A trion in a parabolic dot, at coupling 0.07

In the 3D continuum and in oscillator units, H = Σ (pᵢ² + rᵢ²)/2 + 0.07Σ qᵢqⱼ/rᵢⱼ, with each pair counted once, q = −1 for two particles and q = 1 for one, and no exchange symmetry imposed. Bound the lowest energy E.

Final and intermediate bounds are rounded outwards (lower ones down, upper ones up). Gaps come from the printed numbers.

1. Hall and Post's identity. Σ pᵢ² = ((Σ pᵢ)² + Σ (pᵢ − pⱼ)²)/3, and the same holds for positions. A pair has r = rᵢⱼ, −i∇ = (pᵢ − pⱼ)/2 and g = (3/2)qᵢqⱼ times the coupling. H is the centre of mass, at 3/2, plus 2/3 of a sum over pairs of h = −∇² + r²/4 + g/r, with g = 0.105 for one −− pair and −0.105 for two +− pairs. Replacing each h by its lowest level bounds E from below. That is an s level, so only s levels count here. At g = 0 the first two are 3/2 and 7/2. In the first, ⟨1/r⟩ = √(2/π), which is between 0.79788 and 0.79789, ⟨r⟩ is twice that, and 1/r has the variance 1 − 2/π < 0.3634.

2. Shared kinetic energy and Bazley. An attraction can take a share t of the kinetic energy, which makes a hydrogen atom at −g²/(4t) and leaves an oscillator scaled by √(1 − t). By Cauchy–Schwarz, a repulsion lifts the lowest level by at least g/⟨r⟩, up to the next s level (Bazley).
g = 0.105: h ≥ 1.5 + min(0.105/(2·0.79789), 2) ≥ 1.5657985
g = −0.105: h ≥ 1.5·√0.94 − 0.105²/(4·0.06) ≥ 1.4083664
So E ≥ 3/2 + (2/3)·1.5657985 + (4/3)·1.4083664 ≥ 4.421687.

3. Temple's inequality. In the ground state at g = 0, h has the mean 3/2 + g√(2/π) and the variance g²(1 − 2/π). If the mean is below the second s level, the lowest is at least mean − variance/(second − mean). A repulsion only raises levels, and for an attraction, Weyl's inequality bounds the second s level by the oscillator's second plus the atom's first.
g = 0.105: the second s level is at least 3.5, and the mean is between 1.5837778 and 1.5837779, so h ≥ 1.5837778 − 0.3634·0.105²/(3.5 − 1.5837779) ≥ 1.5816869.
g = −0.105: the second s level is at least 3.5·√0.96 − 0.105²/(4·0.04) ≥ 3.360, and the mean is between 1.4162221 and 1.4162222, so h ≥ 1.4162221 − 0.3634·0.105²/(3.360 − 1.4162222) ≥ 1.4141609.
So E ≥ 3/2 + (2/3)·1.5816869 + (4/3)·1.4141609 ≥ 4.440005.

4. A squeezed Gaussian. Any state's mean energy bounds E from above. Take the ground state without charges, and multiply the variance of each relative (Jacobi) mode by some u, which makes its energy 0.75(u + 1/u). A pair whose variance is multiplied by s has ⟨1/r⟩ = √(2/π)/√s. A like pair has its group's factor. The variance of a +− pair comes from each particle's offset from its group's centre, with the share (n − 1)/(2n) for a group of n, and the rest from the centres' separation. Take u = 1.01 for the mode within the negative charges and 0.972 for the motion of one sign against the other. A +− pair's variance is then multiplied by (1/4)·1.01 + (3/4)·0.972 = 0.9815.
The relative oscillators give 0.75·(1.01 + 1/1.01 + 0.972 + 1/0.972) ≤ 3.0006792, and the charges 0.07·√(2/π)·(1/√1.01 − 2/√0.9815) ≤ −0.0571769. So E ≤ 3/2 + 3.0006792 − 0.0571769 ≤ 4.443503.

Result: 4.440005 ≤ E ≤ 4.443503. Relative to the attraction in the free ground state, 2·0.07·√(2/π) ≈ 0.112, the gaps are 19.5% (shared kinetic energy and Bazley) and 3.1% (Temple). So the charges lower the energy from 9/2.

Second case. H = Σ (pᵢ² + rᵢ²)/2 + 0.2Σ qᵢqⱼ/rᵢⱼ, with each pair counted once, q = −1 for two particles and q = 1 for one, and no exchange symmetry imposed.

1. Hall and Post's identity. H is the centre of mass, at 3/2, plus 2/3 of a sum over pairs of h = −∇² + r²/4 + g/r, with g = 0.3 for one −− pair and −0.3 for two +− pairs.

2. Shared kinetic energy and Bazley.
g = 0.3: h ≥ 1.5 + min(0.3/(2·0.79789), 2) ≥ 1.687995
g = −0.3: h ≥ 1.5·√0.83 − 0.3²/(4·0.17) ≥ 1.234212
So E ≥ 3/2 + (2/3)·1.687995 + (4/3)·1.234212 ≥ 4.27094.

3. Temple's inequality.
g = 0.3: the second s level is at least 3.5, and the mean is between 1.739365 and 1.739366, so h ≥ 1.739365 − 0.3634·0.3²/(3.5 − 1.739366) ≥ 1.720788.
g = −0.3: the second s level is at least 3.5·√0.89 − 0.3²/(4·0.11) ≥ 3.097, and the mean is between 1.260634 and 1.260635, so h ≥ 1.260634 − 0.3634·0.3²/(3.097 − 1.260635) ≥ 1.242823.
So E ≥ 3/2 + (2/3)·1.720788 + (4/3)·1.242823 ≥ 4.30428.

4. A squeezed Gaussian. Take u = 1.02 for the mode within the negative charges and 0.92 for the motion of one sign against the other. A +− pair's variance is then multiplied by (1/4)·1.02 + (3/4)·0.92 = 0.945.
The relative oscillators give 0.75·(1.02 + 1/1.02 + 0.92 + 1/0.92) ≤ 3.005512, and the charges 0.2·√(2/π)·(1/√1.02 − 2/√0.945) ≤ −0.170305. So E ≤ 3/2 + 3.005512 − 0.170305 ≤ 4.33521.

Result: 4.30428 ≤ E ≤ 4.33521. Relative to the attraction in the free ground state, 2·0.2·√(2/π) ≈ 0.319, the gaps are 20.1% (shared kinetic energy and Bazley) and 9.7% (Temple). So the charges lower the energy from 9/2.

Third case. H = Σ (pᵢ² + rᵢ²)/2 + 0.3Σ qᵢqⱼ/rᵢⱼ, with each pair counted once, q = −1 for two particles and q = 1 for one, and no exchange symmetry imposed.

1. Hall and Post's identity. H is the centre of mass, at 3/2, plus 2/3 of a sum over pairs of h = −∇² + r²/4 + g/r, with g = 0.45 for one −− pair and −0.45 for two +− pairs.

2. Shared kinetic energy and Bazley.
g = 0.45: h ≥ 1.5 + min(0.45/(2·0.79789), 2) ≥ 1.78199
g = −0.45: h ≥ 1.5·√0.76 − 0.45²/(4·0.24) ≥ 1.09673
So E ≥ 3/2 + (2/3)·1.78199 + (4/3)·1.09673 = 4.1503.

3. Temple's inequality.
g = 0.45: the second s level is at least 3.5, and the mean is between 1.85904 and 1.85905, so h ≥ 1.85904 − 0.3634·0.45²/(3.5 − 1.85905) ≥ 1.81419.
g = −0.45: the second s level is at least 3.5·√0.84 − 0.45²/(4·0.16) ≥ 2.891, and the mean is between 1.14095 and 1.14096, so h ≥ 1.14095 − 0.3634·0.45²/(2.891 − 1.14096) ≥ 1.09890.
So E ≥ 3/2 + (2/3)·1.81419 + (4/3)·1.09890 ≥ 4.1746.

4. A squeezed Gaussian. Take u = 1.03 for the mode within the negative charges and 0.9 for the motion of one sign against the other. A +− pair's variance is then multiplied by (1/4)·1.03 + (3/4)·0.9 = 0.9325.
The relative oscillators give 0.75·(1.03 + 1/1.03 + 0.9 + 1/0.9) ≤ 3.00899, and the charges 0.3·√(2/π)·(1/√1.03 − 2/√0.9325) ≤ −0.25990. So E ≤ 3/2 + 3.00899 − 0.25990 ≤ 4.2491.

Result: 4.1746 ≤ E ≤ 4.2491. Relative to the attraction in the free ground state, 2·0.3·√(2/π) ≈ 0.479, the gaps are 20.6% (shared kinetic energy and Bazley) and 15.6% (Temple). So the charges lower the energy from 9/2.